Two electrons on a ring with two barriers

Two electrons (ħ = m = 1) move in the continuum on a ring of circumference 12, with −6 ≤ x ≤ 6, in the potential v(x) = 0.5χ[−3.5, −2.5] + χ[2.5, 3.5], where χ is 1 on its interval and 0 elsewhere. They have the softened Coulomb repulsion w(r) = 0.5/√(r² + 1) along the chord r = (12/π)|sin(πΔx/12)|. E is the lowest singlet without flux. What does a flux Φ of half a quantum do?

Bounds, including those on w and one-electron levels, are rounded outwards (lower ones down, upper ones up). Tabulated gaps come from the printed numbers.

The lowest one-electron levels are:
Φ | orbital | free wavenumber | energy to first order in v | certified at least
0 | 1 | 0 | 0 + 0.125 | 0.074
0 | 2, 3 | ±(1/6)π | 0.137 + 0.125 ± 0.119 | 0.142, 0.321
½ | 1, 2 | ±(1/12)π | 0.034 + 0.125 ± 0.041 | 0.090, 0.112
Dropping w gives E ≥ 2 × 0.074 = 0.148, and w ≥ w(12/π) ≥ 0.126 raises that to 0.274.

A preliminary trial state gives E ≤ 0.34. Bazley's inequality w ≥ P[P(w + c)⁻¹P]⁻¹P − c holds for any projection P and shift c > 0. If P keeps the orbital products with energy under the cutoff 0.34 + c, all others stay at or above 0.34, and a finite matrix gives the bound. For the orbitals (1,1) alone, ⟨w⟩ ≈ 0.232 would become 1/1.962 − 0.3 ≈ 0.210 at c = 0.3. The cutoff 0.64 keeps five singlets and gives 0.333. The final trial state's main configurations in the first eight orbitals have these uncertified weights.
orbitals | energy | in that matrix's lowest state | in the final trial state
(1,1) | 2 × 0.074 = 0.148 | 0.8285 | 0.8205
(2,2) | 2 × 0.142 = 0.284 | 0.1689 | 0.1719
(3,3) | 2 × 0.321 = 0.642 | left out | 0.0047
(1,3) | 0.074 + 0.321 = 0.395 | 0.0025 | 0.0026
all others | – | 0.0001 | 0.0003

Rayleigh–Ritz gives upper bounds, and gaps are relative to w's effect, 0.186.
c | cutoff | states | lower | upper | gap | time
0.3 | 0.64 | 5 | 0.3339 | 0.3373 | 1.8% | 80 ms
1 | 1.34 | 13 | 0.33428 | 0.33446 | 0.097% | 90 ms
3 | 3.34 | 38 | 0.334324 | 0.334339 | 0.0081% | 90 ms
So 0.334324 ≤ E ≤ 0.334339. Even without w, the enclosures of the orbital energies would leave a gap of 8.2×10⁻⁶. The trial state has ⟨w⟩ ≈ 0.159 and largest natural occupations 1.646, 0.344, 0.010, under 0.001.

The same method encloses the other states.
state | bound without w | main orbitals and weight | lower | upper | minus E
lowest triplet at Φ = 0 | 0.216 | (1,2), over 99% | 0.3599098 | 0.3599191 | [0.0255708, 0.0255951]
lowest singlet at Φ = ½ | 0.180 | (1,1), 62% | 0.3521988 | 0.3522082 | [0.0178598, 0.0178842]
lowest triplet at Φ = ½ | 0.202 | (1,2), over 99% | 0.348076 | 0.348089 | [0.013737, 0.013765]
The flux raises the ground state by between 0.013737 and 0.013765. The ground state is a singlet at Φ = 0 and a triplet at Φ = ½.

Other repulsions give:
w | ground state at Φ = 0 | at Φ = ½ | shift
0.05/√(r² + 1) | singlet [0.17093, 0.17095] | singlet [0.20286, 0.20287] | [0.03191, 0.03194]
0.125/√(r² + 1) | singlet [0.20245, 0.20247] | singlet [0.23220, 0.23222] | [0.02973, 0.02977]
0.25/√(r² + 1) | singlet [0.25010, 0.25011] | singlet [0.27481, 0.27483] | [0.02470, 0.02473]
0.75/√(r² + 1) | singlet [0.41150, 0.41152] | triplet [0.41969, 0.41971] | [0.00817, 0.00821]